Choosing operators to bound an ionization energy: 5 electrons in 5 orbitals of NF⁺ at 1.04 Å

NF⁺, with its nuclei 1.04 Å apart along z. We keep 5 electrons in 5 localized ROHF/cc-pVDZ orbitals of the doublet, and freeze the other 10. Filled in the mean field: 1 = sp(N), 2 = σ(N–F). Half filled: 3 = πx*(N–F). Empty: 4 = σ*(N–F), 5 = πy*(N–F).

Let a_p and b_p remove an up and a down electron from orbital p, and E_pq = a_p†a_q + b_p†b_q. Then H = Σ h_pq E_pq + ½ Σ (pq|rs) (E_pq E_rs − δ_qr E_ps) is defined by these rounded integrals, with h_pq = h_qp and (pq|rs) = (qp|rs) = (rs|pq). Any others are set to zero. That can drop small repulsion integrals. With that and the rounding, this H is only a model of the active space. Energies are in millihartree.
h11 = −3670, h22 = −5050, h33 = −3403, h44 = −2854, h55 = −3385, h12 = −180, h14 = −66, h24 = −140
(11|11) = 794, (11|22) = 523, (11|33) = 666, (11|44) = 591, (11|55) = 651, (22|22) = 1115, (22|33) = 648, (22|44) = 884, (22|55) = 657, (33|33) = 703, (33|44) = 652, (33|55) = 631, (44|44) = 798, (44|55) = 654, (55|55) = 685
(12|12) = 11, (13|13) = 112, (14|14) = 57, (15|15) = 107, (23|23) = 24, (24|24) = 197, (25|25) = 25, (34|34) = 44, (35|35) = 31, (45|45) = 45
(11|12) = −2, (11|14) = −74, (11|24) = 104, (22|12) = −20, (22|14) = 90, (22|24) = −114, (33|12) = 10, (33|14) = 7, (33|24) = 65, (44|12) = −12, (44|14) = 41, (44|24) = −36, (55|12) = 8, (55|14) = 11, (55|24) = 48
(12|14) = 10, (12|24) = 31, (13|23) = 24, (13|34) = 33, (14|24) = −29, (15|25) = 21, (15|45) = 31, (23|34) = 20, (25|45) = 14

Let E₁ be the lowest energy of this finite-basis H for 5 electrons with total spin 1/2 (sector 1), and E₂ that for 4 electrons with total spin 0 (sector 2), in the same orbitals. To bound E₂ − E₁ we need both energies from both sides. ⟨H⟩ is linear in the moments γ_pq = ⟨E_pq⟩ and Γ(pq|rs) = ⟨E_pq E_rs⟩ − δ_qr γ_ps, the spin-free one- and two-electron reduced density matrices (RDMs). As H is real, we can take the state to be real, with γ_pq = γ_qp and Γ(pq|rs) = Γ(rs|pq) = Γ(qp|sr). Minimizing ⟨H⟩ over all values of the moments that meet a chosen set of necessary conditions is a semidefinite program, and gives a lower bound (the variational 2-RDM method, or bootstrap).

Our operators are the excitations E_pq, the triplet excitations M_pq = √6 b_p†a_q, the singlet pairs S_pq = b_q a_p + b_p a_q, the triplet pairs T_pq = √6 a_q a_p, the hole pairs S† and T†, and c_p = √2 a_p and c†. The square roots only clear fractions. Averaging a state over all directions of its spin leaves γ and Γ unchanged, so we always do so, for trial states too. Then γ and Γ determine the averages of our operators' products. Normal ordering gives
⟨E_pq†E_rs⟩ = δ_pr γ_qs + Γ(qp|rs)
⟨M_pq†M_rs⟩ = 3δ_pr γ_qs − Γ(qp|rs) − 2Γ(qs|rp)
⟨S_pq†S_rs⟩ = Γ(pr|qs) + Γ(ps|qr)
⟨T_pq†T_rs⟩ = Γ(pr|qs) − Γ(ps|qr)
For holes, add 2δ_pq w_rs + 2δ_rs w_pq − δ_ps w_rq − δ_rq w_ps to each Γ(pq|rs), where w = δ − γ.

The N-representability conditions that we impose are:
- Sum rules, two for the number of electrons and one for the total spin: in sector 1, Σ γ_pp = 5, Σ_r Γ(pq|rr) = 4γ_pq and Σ Γ(pq|qp) = −4, and in sector 2, Σ γ_pp = 4, Σ_r Γ(pq|rr) = 3γ_pq and Σ_r Γ(pr|rq) = 0.
- Box bounds: 0 ≤ γ_pp ≤ 2, 0 ≤ Γ(pp|qq) ≤ 4, and any other γ is within ±1 and Γ within ±2.
- ⟨A†A⟩ ≥ 0 for each single operator A above.
- The square O†O has ⟨O†O⟩ ≥ 0 for every real combination O of the operators in a chosen basis, so that their moment matrix ⟨A†B⟩ is positive semidefinite. It has a block for each type of operator, and the constant 1 counts as type E. Complete blocks give the P (S, T), Q (S†, T†) and G (E, M) conditions.

This H is small enough to diagonalize, so we do that first. To make a trial state for each sector, we take the main kets of its exact lowest state, and optimize and round their amplitudes. Each trial state, which we don't normalize, gives an upper bound. In its kets, pq creates the singlet pair a_p†b_q† + a_q†b_p†, pp creates a_p†b_p†, and a lone p creates a_p†.
ψ₁ = 100|11 22 3⟩ − 11|22 55 3⟩ − 5|11 44 3⟩ − 2|13 22 4⟩ − 2|22 44 3⟩ − |12 44 3⟩
Its energy is U₁ ≈ −14395.625, and its correlation energy, counted from its first ket, is 24. The orbitals hold 1.97, 1.99, 1.00, 0.01 and 0.02 electrons, each rounded separately.

ψ₂ = 500|11 22⟩ − 58|22 33⟩ − 52|22 55⟩ − 24|11 44⟩ + 13|11 24⟩ − 10|22 44⟩ − 7|12 44⟩ − 3|11 33⟩ − 3|11 55⟩ − 3|24 33⟩ − 3|24 55⟩ + 3|33 44⟩
Its energy is U₂ ≈ −13499.553, and its correlation energy, counted from its first ket, is 39. The orbitals hold 1.95, 1.99, 0.03, 0.01 and 0.02 electrons. We also solve each sector with complete blocks beforehand, and use those bounds and the exact energies to decide when to stop.

Each sector's gap is its U minus its lower bound, a gain is a rise of that bound, and the window on E₂ − E₁ is the sum of the two gaps. We use one basis for both sectors. We start with the operators that come nearest to annihilating ψ₁:
Block E: all but the constant, E11, E22, E31, E32, E33, E41, E42, E43, E51, E52 and E53
Block M: all but M31, M32, M33, M41, M42, M43, M51, M52 and M53
Block S: all but S11, S12, S13, S22 and S23
Block S†: all but S34†, S35†, S44†, S45† and S55†
Block T: all but T12, T13 and T23
Block T†: all but T34†, T35† and T45†
Block c: c4, c5
Block c†: c1†, c2†
The bounds are then −15616 and −14577.

At each step we look for single operators or groups of up to three that would rule out either sector's minimizer, and shortlist them by cheap estimates that use the trial states. We try each candidate by solving both sectors again, and keep the one that narrows the window most per operator. Those that we show or work through are picked afterwards: the winner, the best for each sector alone, and a sample that favours the better ones. We give each with the lowest eigenvalue that its block would have at each sector's minimizer. It can gain only where that is negative. Choices are made before rounding, and ties or very near ties are broken arbitrarily. Gains, losses and computed bounds follow from the rounded gaps, so a very small gain or loss shows as zero. Moments, matrix entries, weights and other diagnostics are each rounded from unrounded values, so they can disagree in the last digits, or show as zero when small. Numbers are computed in floating point unless they are called proved. Proved bounds are rounded outwards, and their differences come from the printed numbers. By the minimizer we mean the optimal moments, taken near their analytic centre if they aren't unique.

The dual solution is a certificate: it writes ⟨H⟩ as the bound plus nonnegative terms, such as weighted squares. A term's slack is its value in ψ, so the slacks add up to the gap and show where the bound, or ψ, falls short. In a tight certificate, an operator's square can therefore have a large weight only if the operator nearly annihilates ψ. A certificate's split into squares isn't unique, so squares that we quote in different places can come from different splits.

Step 1. The gaps are 1220 and 1077. We try 22 candidates, and show 6.
The minimizer in sector 2 has Γ(14|24) = 2 (0.03 in ψ₂; coefficient −58 in ⟨H⟩, counting every term with this moment) and Γ(24|24) = −2 (−0.09 in ψ₂; coefficient 197 in ⟨H⟩). For A = S12†, B = S22† and C = S44†,
⟨A†A⟩ = 2 − γ11 − γ22 + Γ(11|22) + Γ(12|21) = 0.00
⟨A†B⟩ = −2γ12 + 2Γ(12|22) = 0.00, ⟨B†B⟩ = 4 − 4γ22 + 2Γ(22|22) = 0.00
⟨A†C⟩ = 2Γ(14|24) = 4, ⟨B†C⟩ = 2Γ(24|24) = −4, ⟨C†C⟩ = 4 − 4γ44 + 2Γ(44|44) = 4.00
So O = A − B − C has ⟨O†O⟩ = −12, against 3.5 in ψ₂.
add | eigenvalue in sector 1 | in sector 2 | gain in sector 1 | in sector 2
E41 | −2.3 | −2.3 | 271 | 348
E42 | −2.3 | −2.3 | 527 | 606
E43 | −2.8 | −0.000022 | 209 | 0
E51 | −2.6 | −2.2 | 305 | 280
S44† | −5.7 | −5.7 | 646 | 728
S55† | −6.9 | −5.2 | 345 | 335
We keep S44†, which puts a singlet pair into σ*(N–F). The new certificate in sector 2 has S44† in the square of S22† + 0.57 S24† − 0.29 S12† + 0.12 S44† + …, with weight 410, and its cross terms with S44† supply all of the coefficient 197 of Γ(24|24) in ⟨H⟩.

Step 2. The gaps are 574 and 349. We try 25 candidates, and show 7.
Sector 1. Terms with most slack, taking at most one from each block: 107(2 + Γ(15|15)) has 191; 66(2 + Γ(13|34)) has 129; 42(2 + Γ(15|25)) has 84.
The minimizer in sector 2 has Γ(11|14) = −0.15 (0.00 in ψ₂; coefficient −148 in ⟨H⟩), γ14 = −0.15 (0.00 in ψ₂; coefficient −132 in ⟨H⟩), γ11 = 1.94, γ44 = 0.007, Γ(11|11) = 1.94 and Γ(14|41) = −0.003. For O = E14 + 0.1 E11,
⟨O†O⟩ = [γ44 + Γ(14|41)] + 0.01[γ11 + Γ(11|11)] + 0.2[γ14 + Γ(11|14)] = 0.0040 + 0.0388 − 0.0600 = −0.0172, against 0.041 in ψ₂.
add | eigenvalue 1 | eigenvalue 2 | gain 1 | gain 2
E11 | −0.18 | −0.024 | 6 | 2
M41 | −0.10 | −0.085 | 4 | 3
M43 | −3.1 | 0 | 146 | 0
M51 | −7.1 | −6.1 | 272 | 260
S11, S12, S22 | −5.5 | −5.5 | 309 | 341
S11, S22 | −4.0 | −4.0 | 226 | 255
S55† | −6.9 | −5.2 | 349 | 334
We keep S55†, which puts a singlet pair into πy*(N–F). To see why S11† and S55† go together, note that S11†|22 55 3⟩ = S55†|11 22 3⟩. These kets have amplitudes −11 and 100 in ψ₁, so they cancel in S11† + 0.11 S55†. Its square averages to 0.0018 in ψ₁, against 0.049 for S11† alone. The new certificate in sector 1 has S55† in the square of S11† + 0.39 S12† − 0.38 S14† + 0.15 S55† + …, with weight 175, and its cross terms with S55† supply all of the coefficient 107 of Γ(15|15) in ⟨H⟩.

Step 3. The gaps are 225.4 and 14.51. We try 27 candidates, and show 10.
Sector 1. Terms with most slack: 66(2 + Γ(13|34)) has 129; 40(2 + Γ(23|34)) has 80.
Sector 2. Terms with most slack: the square of S22† + 0.87 S11† + 0.82 S24† − 0.18 S14† + … with weight 159 has 6.0; the square of S24 − 0.42 S14 − 0.36 S44 − 0.12 S33 + … with weight 169 has 2.4.
The minimizer in sector 2 has Γ(12|33) = 0.022 (0.000 in ψ₂; coefficient 20 in ⟨H⟩) and Γ(13|32) = −0.016 (0.000 in ψ₂; coefficient 48 in ⟨H⟩). For A = T13 and B = T23,
⟨A†A⟩ = Γ(11|33) − Γ(13|31) = 0
⟨A†B⟩ = Γ(12|33) − Γ(13|32) = 0.038, ⟨B†B⟩ = Γ(22|33) − Γ(23|32) = 0.23
So O = A − 0.2B has ⟨O†O⟩ = −0.0060, against 0.0034 in ψ₂.
add | eigenvalue 1 | eigenvalue 2 | gain 1 | gain 2
E22 | −0.092 | −0.042 | 1.8 | 2.37
E43 | −2.7 | −0.0020 | 198.0 | 0.01
E51 | −0.064 | −0.051 | 2.9 | 1.30
M31 | −0.72 | −0.11 | 54.5 | 0.92
M33 | −5.3 | 0 | 209.2 | 0.00
M41 | −0.084 | −0.12 | 3.7 | 2.96
S11 | −0.079 | −0.17 | 4.0 | 5.14
T13, T23 | −2.2 | −0.0062 | 168.7 | 0.03
T23 | −1.5 | 0 | 68.5 | 0.00
T34† | −1.3 | −0.048 | 98.7 | 0.14
We keep M33, which flips the spin in πx*(N–F).

Step 4. The gaps are 16.22 and 14.51. We try 25 candidates, and show 7.
The minimizer in sector 2 has Γ(11|14) = −0.20 (0.00 in ψ₂; coefficient −148 in ⟨H⟩), Γ(15|15) = −0.27 (−0.20 in ψ₂; coefficient 107 in ⟨H⟩), Γ(11|11) = 1.91, Γ(11|44) = 0.01, Γ(14|41) = 0.00, Γ(15|45) = 0.000 and Γ(55|55) = 0.006. For O = S55 + 0.8 S14 + 0.2 S11,
⟨O†O⟩ = 2Γ(55|55) + 0.64[Γ(11|44) + Γ(14|41)] + 0.08Γ(11|11) + 3.2Γ(15|45) + 0.8Γ(15|15) + 0.64Γ(11|14) = 0.012 + 0.006 + 0.153 + 0.000 − 0.216 − 0.128 = −0.173, against 0.040 in ψ₂.
add | eigenvalue 1 | eigenvalue 2 | gain 1 | gain 2
E22, E33, E41 | −0.021 | −0.059 | 0.83 | 4.19
E42 | −0.011 | −0.0045 | 1.40 | 1.15
E43 | −0.022 | −0.0020 | 0.52 | 0.01
M41, M42 | −0.037 | −0.14 | 3.66 | 7.53
S11 | −0.055 | −0.17 | 1.10 | 5.14
S22 | −0.016 | −0.025 | 1.00 | 3.63
T13, T23 | 0 | −0.0062 | 0.00 | 0.03
We keep S11, which takes a singlet pair from sp(N).

Step 5. The gaps are 15.12 and 9.37. We try 30 candidates, and show 7.
The minimizer in sector 2 has Γ(24|24) = −0.13 (−0.09 in ψ₂; coefficient 197 in ⟨H⟩), Γ(22|24) = 0.086 (0.053 in ψ₂; coefficient −228 in ⟨H⟩), Γ(24|44) = 0.0002 (−0.0025 in ψ₂; coefficient −72 in ⟨H⟩), Γ(22|22) = 1.98, Γ(22|44) = 0.000, Γ(24|42) = 0.000 and Γ(44|44) = 0.006. For O = S24 − 0.9 S44 − 0.1 S22,
⟨O†O⟩ = [Γ(22|44) + Γ(24|42)] + 1.62Γ(44|44) + 0.02Γ(22|22) − 3.6Γ(24|44) − 0.4Γ(22|24) + 0.36Γ(24|24) = 0.000 + 0.010 + 0.040 − 0.001 − 0.034 − 0.047 = −0.032, against 0.0074 in ψ₂.
add | eigenvalue 1 | eigenvalue 2 | gain 1 | gain 2
E42 | −0.012 | −0.0085 | 1.44 | 1.84
M32 | −0.0031 | −0.0025 | 0.01 | 0.01
M41 | −0.0080 | −0.013 | 0.51 | 0.75
M42 | −0.019 | −0.027 | 1.17 | 3.35
M51 | 0 | −0.014 | 0.00 | 0.03
S13 | −0.0033 | 0 | 0.03 | 0.00
S22 | −0.021 | −0.025 | 2.19 | 4.54
We keep S22, which takes a singlet pair from σ(N–F). Note that S44|11 44⟩ = S22|11 22⟩. These kets have amplitudes −24 and 500 in ψ₂, so they cancel in S44 + 0.048 S22. Its square averages to 0.0032 in ψ₂, against 0.012 for S44 alone. The new certificate in sector 2 has S22 in the square of S24 − 0.92 S44 − 0.1 S14 − 0.08 S22 + …, with weight 218, and its cross terms with S22 supply 65 of the coefficient 197 of Γ(24|24) in ⟨H⟩.

Step 6. The gaps are 12.93 and 4.83. We try 24 candidates, and show 6.
The minimizer in sector 1 has Γ(13|34) = −0.14 (−0.04 in ψ₁; coefficient 66 in ⟨H⟩) and Γ(11|33) = 1.947 (1.974 in ψ₁). For A = S13†, B = S23† and C = S34†,
⟨A†A⟩ = 2 − γ11 − γ33 + Γ(11|33) + Γ(13|31) = 0.005
⟨A†B⟩ = −γ12 + Γ(12|33) + Γ(13|32) = −0.010, ⟨B†B⟩ = 2 − γ22 − γ33 + Γ(22|33) + Γ(23|32) = 0.02
⟨A†C⟩ = −γ14 + Γ(13|34) + Γ(14|33) = −0.13, ⟨B†C⟩ = −γ24 + Γ(23|34) + Γ(24|33) = −0.10, ⟨C†C⟩ = 2 − γ33 − γ44 + Γ(33|44) + Γ(34|43) = 1.00
So O = A + 0.6B + 0.2C has ⟨O†O⟩ = −0.036, against 0.038 in ψ₁.
add | eigenvalue 1 | eigenvalue 2 | gain 1 | gain 2
1 | −0.000038 | −0.0017 | 0.00 | 0.10
E11, E22, E42 | −0.010 | −0.0092 | 1.04 | 1.75
E51 | −0.0040 | −0.0018 | 0.09 | 0.01
S12 | −0.0030 | −0.0045 | 0.35 | 0.60
S13, S23 | −0.023 | −0.0012 | 0.82 | 0.03
S34† | −0.026 | 0 | 1.45 | 0.00
We keep S34†, which puts a singlet pair into πx*(N–F) and σ*(N–F). The new certificate in sector 1 has S34† in the square of S13† + 0.61 S23† + 0.15 S34†, with weight 63, and its cross terms with S34† supply 19 of the coefficient 66 of Γ(13|34) in ⟨H⟩.

Step 7. The gaps are 11.48 and 4.83. We try 25 candidates, and show 7.
The minimizer in sector 2 has Γ(15|15) = −0.24 (−0.20 in ψ₂; coefficient 107 in ⟨H⟩). For A = M15, B = M25 and C = M51,
⟨A†A⟩ = 3γ55 − 2Γ(11|55) − Γ(15|51) = 0.0863
⟨A†B⟩ = −2Γ(12|55) − Γ(15|52) = 0.0030, ⟨B†B⟩ = 3γ55 − 2Γ(22|55) − Γ(25|52) = 0.016
⟨A†C⟩ = −3Γ(15|15) = 0.714, ⟨B†C⟩ = −3Γ(15|25) = −0.056, ⟨C†C⟩ = 3γ11 − 2Γ(11|55) − Γ(15|51) = 5.82
So O = A − 0.5B − 0.13C has ⟨O†O⟩ = −0.0073, against 0.0044 in ψ₂.
add | eigenvalue 1 | eigenvalue 2 | gain 1 | gain 2
E22, E33, E42 | −0.012 | −0.0086 | 0.88 | 1.62
E42 | −0.0089 | −0.0033 | 0.74 | 0.25
M41, M42 | −0.012 | −0.010 | 1.42 | 0.89
M51 | 0 | −0.010 | 0.00 | 0.04
S12 | −0.0046 | −0.0045 | 0.52 | 0.60
T23 | 0 | −0.0036 | 0.00 | 0.04
T34† | −0.00094 | 0 | 0.01 | 0.00
We keep M41 and M42. Note that M24|11 44 3⟩ = −M42|11 22 3⟩. These kets have amplitudes −5 and 100 in ψ₁, so they cancel in M24 − 0.05 M42. Its square averages to 0.00078 in ψ₁, against 0.015 for M24 alone. The new certificate in sector 1 has M42 in the square of M24 − 0.17 M14 − 0.13 M22 − 0.07 M42 + …, with weight 324, and its cross terms with M42 supply 132 of the coefficient 197 of Γ(24|24) in ⟨H⟩.

Step 8. The gaps are 10.06 and 3.94. We try 22 candidates, and show 7.
Sector 1. Slack in each block or other part of the certificate, leaving out any that rounds to zero: E 0.6, M 4.7, S 1.5, S† 2.1, T 1.2.
Sector 1. Terms with most slack: the square of M24 + 0.99 M14 − 0.33 M22 − 0.32 M21 + … with weight 92 has 3.1; the square of S13† + 0.49 S23† + 0.14 S34† with weight 69 has 1.5.
Sector 1. The off-diagonal moments that lower the minimizer's energy most, relative to ψ₁, are Γ(15|51) = −0.06 (0.00 in ψ₁; coefficient 107 in ⟨H⟩), Γ(13|34) = −0.13 (−0.04 in ψ₁; coefficient 66 in ⟨H⟩), Γ(24|24) = −0.130 (−0.098 in ψ₁; coefficient 197 in ⟨H⟩) and Γ(14|22) = 0.006 (0.039 in ψ₁; coefficient 180 in ⟨H⟩).
The minimizer in sector 2 has Γ(24|55) = 0.019 (0.002 in ψ₂; coefficient 96 in ⟨H⟩) and Γ(44|55) = 0.011 (0.000 in ψ₂). For A = E24, B = E44, C = E55 and D = E11,
⟨A†A⟩ = γ44 + Γ(24|42) = 0.01020
⟨A†B⟩ = Γ(24|44) = −0.00310, ⟨B†B⟩ = γ44 + Γ(44|44) = 0.0164
⟨A†C⟩ = Γ(24|55) = 0.01879, ⟨B†C⟩ = Γ(44|55) = 0.0109, ⟨C†C⟩ = γ55 + Γ(55|55) = 0.0540
⟨A†D⟩ = Γ(11|24) = 0.072, ⟨B†D⟩ = Γ(11|44) = 0.005, ⟨C†D⟩ = Γ(11|55) = 0.000, ⟨D†D⟩ = γ11 + Γ(11|11) = 3.88
So O = A + 0.5B − 0.4C − 0.02D has ⟨O†O⟩ = −0.0010, against 0.011 in ψ₂.
add | eigenvalue 1 | eigenvalue 2 | gain 1 | gain 2
E11 | −0.00018 | −0.00092 | 0.01 | 0.03
E11, E22, E42 | −0.0079 | −0.0086 | 0.49 | 1.50
E31 | −0.016 | −0.0015 | 0.46 | 0.01
E42 | −0.0075 | −0.0045 | 0.46 | 0.22
E43 | −0.0053 | −0.00029 | 0.03 | 0.00
M51 | −0.0076 | −0.00093 | 0.04 | 0.00
T12 | −0.000019 | −0.00045 | 0.00 | 0.02
We keep E42, which moves an electron from σ(N–F) to σ*(N–F). Note that E24|11 44 3⟩ = E42|11 22 3⟩. These kets have amplitudes −5 and 100 in ψ₁, so they cancel in E24 + 0.05 E42. Its square averages to 0.00026 in ψ₁, against 0.0051 for E24 alone. The new certificate in sector 1 has E42 in the square of E24 − 0.61 E21 − 0.6 E14 + 0.07 E42 + …, with weight 75.

Step 9. The gaps are 9.60 and 3.72. We try 20 candidates, and show 5.
The minimizer in sector 1 has Γ(13|34) = −0.14 (−0.04 in ψ₁; coefficient 66 in ⟨H⟩), Γ(34|43) = −0.010 (−0.003 in ψ₁; coefficient 44 in ⟨H⟩), γ11 = 1.97, γ14 = 0.00, γ44 = 0.010 and Γ(13|31) = −0.97. For O = E34 + 0.1 E31,
⟨O†O⟩ = [γ44 + Γ(34|43)] + 0.01[γ11 + Γ(13|31)] + 0.2[γ14 + Γ(13|34)] = 0.0000 + 0.0100 − 0.0280 = −0.0180, against 0.0092 in ψ₁.
add | eigenvalue 1 | eigenvalue 2 | gain 1 | gain 2
E11, E22 | −0.0029 | −0.0067 | 0.03 | 1.28
E31 | −0.018 | −0.0016 | 0.59 | 0.01
E43 | −0.012 | −0.0028 | 0.15 | 0.02
E51 | −0.0021 | 0 | 0.01 | 0.00
T23 | 0 | −0.0075 | 0.00 | 0.02
We keep E11 and E22.

Step 10. The gaps are 9.57 and 2.437. We try 17 candidates, and show 10.
The minimizer in sector 2 has Γ(13|34) = −0.0014 (0.0000 in ψ₂; coefficient 66 in ⟨H⟩) and Γ(14|33) = 0.0012 (0.0000 in ψ₂; coefficient 14 in ⟨H⟩). For A = T13 and B = T34,
⟨A†A⟩ = Γ(11|33) − Γ(13|31) = 0
⟨A†B⟩ = Γ(13|34) − Γ(14|33) = −0.0026, ⟨B†B⟩ = Γ(33|44) − Γ(34|43) = 0.0006
So O = A + 0.9B has ⟨O†O⟩ = −0.0042, against 0.00055 in ψ₂.
add | eigenvalue 1 | eigenvalue 2 | gain 1 | gain 2
1 | −0.0012 | −0.00036 | 0.28 | 0.216
E31 | −0.018 | −0.0030 | 0.59 | 0.026
E32 | −0.0019 | −0.00024 | 0.01 | 0.003
E41 | −0.0017 | −0.0012 | 0.44 | 0.391
E51 | −0.0031 | −0.00025 | 0.02 | 0.001
M32 | −0.000073 | −0.00071 | 0.00 | 0.002
M43 | −0.00045 | −0.00025 | 0.00 | 0.001
S12 | −0.0021 | −0.0026 | 0.31 | 0.504
S45† | −0.00018 | 0 | 0.01 | 0.000
T13 | 0 | −0.0023 | 0.00 | 0.024
We keep E41, which moves an electron from sp(N) to σ*(N–F).

Step 11. The gaps are 9.13 and 2.046. We try 17 candidates, and show 8.
The minimizer in sector 2 has Γ(35|35) = 0.0263 (0.0237 in ψ₂; coefficient 31 in ⟨H⟩). For A = S33, B = S55 and C = S12,
⟨A†A⟩ = 2Γ(33|33) = 0.0547
⟨A†B⟩ = 2Γ(35|35) = 0.05269, ⟨B†B⟩ = 2Γ(55|55) = 0.0508
⟨A†C⟩ = 2Γ(13|23) = −0.026, ⟨B†C⟩ = 2Γ(15|25) = 0.028, ⟨C†C⟩ = Γ(11|22) + Γ(12|21) = 1.94
So O = A − B + 0.03C has ⟨O†O⟩ = −0.0014, against 0.0024 in ψ₂.
add | eigenvalue 1 | eigenvalue 2 | gain 1 | gain 2
E31 | −0.018 | −0.0024 | 0.49 | 0.017
E33 | −0.0080 | −0.0010 | 0.20 | 0.221
E51 | −0.0027 | −0.000019 | 0.02 | 0.000
S12 | −0.0020 | −0.0024 | 0.28 | 0.374
S13, S23 | −0.012 | −0.000036 | 0.30 | 0.000
S45† | −0.00020 | 0 | 0.00 | 0.000
T13 | 0 | −0.00057 | 0.00 | 0.005
T45† | −0.00031 | 0 | 0.00 | 0.000
We keep S12, which takes a singlet pair from sp(N) and σ(N–F).

With 13 operators added, the gaps are 8.85 and 1.672. We stop here, because little is left to gain in this way. Complete blocks would leave 7.78 and 1.419. This is what each of the earlier choices is now worth:
operators | loss in sector 1 if removed | in sector 2
S44† | 2.61 | 0.865
S55† | 35.8 | 4.05
M33 | 11.00 | 0.000
S11 | 0.82 | 3.48
S22 | 0.86 | 1.080
S34† | 1.29 | 0.000
M41, M42 | 0.78 | 0.271
E42 | 0.83 | 1.51
E11, E22 | 0.23 | 1.68
E41 | 0.41 | 0.261

The sum-of-squares certificate for the conditions that we chose, rounded to rational numbers and verified in exact arithmetic, proves E₁ ≥ −14404.48. These are some of its main squares:
weight | operator | slack
545 | E24 − 0.33 E14 − 0.17 E21 + 0.07 E42 + … | 0.6
216 | S11† + 0.44 S12† + 0.13 S33† + 0.12 S22† + … | 0.2
206 | S44 + 0.24 S14 + 0.06 S22 + 0.06 S24 + … | 0.3
185 | S22† − 0.63 S24† − 0.31 S12† − 0.07 S14† + … | 0.3
Since E24 puts an electron into the nearly full σ(N–F), it nearly annihilates ψ₁, and its square averages to only 0.0051 there.

The sum-of-squares certificate for the conditions that we chose, rounded to rational numbers and verified in exact arithmetic, proves E₂ ≥ −13501.225. These are some of its main squares:
weight | operator | slack
373 | S44 − 0.06 S24 + 0.05 S22 + 0.05 S14 + … | 0.11
138 | S11† + 0.73 S12† + 0.12 S33† + 0.11 S55† + … | 0.39
93 | S55 + 0.17 S14 + 0.12 S11 + 0.06 S33 + … | 0.06
83 | S33 + 0.2 S14 + 0.12 S11 + … | 0.04
Since S44 takes an electron from the nearly empty σ*(N–F), it nearly annihilates ψ₂, and its square averages to only 0.012 there.

With the trial states, we have proved −14404.48 ≤ E₁ ≤ −14395.62 and −13501.23 ≤ E₂ ≤ −13499.55, and so 894.39 ≤ E₂ − E₁ ≤ 904.93. In particular, sector 1 is the lower. This holds for this rounded H, and is not a bound for the real molecule. Our earlier diagonalization gave E₂ − E₁ ≈ 896.78.